The Neumann gap of a polyomino of 15 squares

· A · · · ·
· B · · C ·
· D E F G H
I J K L M ·
· · · N O ·

With ∂ψ/∂n = 0 on the boundary of these 15 unit squares, the continuum −∇² has λ₁ = 0. Bound λ₂. Where does the comparison with a graph lose?

Bounds are rounded outwards (lower ones down, upper ones up). Widths come from the printed bounds.

Let m be the mean of ψ on a square. Over adjacent pairs, Σ(m − m′)² ≤ ∫|∇ψ|², and the variance within the squares is at most ∫|∇ψ|²/π². Adding the variances between and within them gives 1/λ₂ ≤ 1/a + 1/π², where a is the gap of the squares' graph Laplacian.

Dropping DJ, EK, GM and NO leaves a tree. Join every pair of squares by its path. By Cauchy–Schwarz, 15/a is at most the largest total length of the paths through one link.

link | smaller side | sizes | each side's summed distances to it | total length
FL | IJKLMNO | 7, 8 | 10, 15 | 7×8 + 8×10 + 7×15 = 241
EF | ABDE | 4, 11 | 6, 22 | 4×11 + 11×6 + 4×22 = 198
DE | ABD | 3, 12 | 3, 33 | 3×12 + 12×3 + 3×33 = 171
KL | IJK | 3, 12 | 3, 27 | 3×12 + 12×3 + 3×27 = 153
FG | CGH | 3, 12 | 2, 27 | 3×12 + 12×2 + 3×27 = 141
BD | AB | 2, 13 | 1, 45 | 2×13 + 13×1 + 2×45 = 129
JK | IJ | 2, 13 | 1, 39 | 2×13 + 13×1 + 2×39 = 117
LM | MO | 2, 13 | 1, 30 | 2×13 + 13×1 + 2×30 = 99
AB | A | 1, 14 | 0, 58 | 14 + 58 = 72
IJ | I | 1, 14 | 0, 52 | 14 + 52 = 66
MO | O | 1, 14 | 0, 43 | 14 + 43 = 57
CG | C | 1, 14 | 0, 40 | 14 + 40 = 54
GH | H | 1, 14 | 0, 40 | 14 + 40 = 54
LN | N | 1, 14 | 0, 32 | 14 + 32 = 46

So a ≥ 15/241 and λ₂ ≥ 0.0618. The full Laplacian has the diagonal (1, 2, 1, 3, 3, 3, 4, 1, 1, 3, 3, 4, 3, 2, 2). With 0.196 taken off it, the pivots are 0.804, 0.560, 0.804, 1.02, 1.82, 2.26, 2.12, 0.332, 0.804, −0.143, 23.1, 3.65, 1.38, 1.45, 0.015. Only J's is negative, so a > 0.196 and λ₂ ≥ 0.192. From above, try a bilinear ψ with these corner values:

  ·  23  23   ·   ·   ·   ·
  ·  20  20   · −13 −13   ·
  ·  14  11  −1 −10 −13 −14
 11  10   6  −1  −8 −12 −14
 12  10   5  −4  −8 −10   ·
  ·   ·   ·  −8  −9 −10   ·

Summed from A to O, ∫|∇ψ|² = (54 + 360 + 36 + 196 + 604 + 394 + 88 + 16 + 16 + 124 + 412 + 204 + 64 + 84 + 16)/6 = 1334/3, ∫ψ² = (16668 + 9684 + 5418 + 3880 + 802 + 1096 + 4204 + 6328 + 4168 + 2224 + 286 + 1092 + 3280 + 1932 + 3088)/36 = 32075/18 and ∫ψ = −3/4. Without its mean, ψ gives λ₂ ≤ 0.250. On triangles of diameter h, Crouzeix–Raviart elements with Liu's correction, and conforming linear ones, give these lower and upper bounds:

h | edges | lower | upper | width/upper | time
1 | 102 | 0.209 | 0.250 | 16% | 7 ms
1/2 | 384 | 0.220 | 0.236 | 6.8% | 10 ms
1/4 | 1488 | 0.2250 | 0.2310 | 2.6% | 40 ms
1/8 | 5856 | 0.2267 | 0.2291 | 1.0% | 0.2 s (also bounding λ₃ to λ₆)

Test each step on an accurate normalized trial state, of energy 0.2279 (uncertified). Its Σ(m − m′)² is 0.196, which is 86% of that energy. Its means carry 98.2% of the norm, and their Rayleigh quotient on the graph is 0.200, against a ≈ 0.197. The largest jumps in m are 0.19 at EF, 0.17 at KL, 0.17 at DE and 0.16 at BD.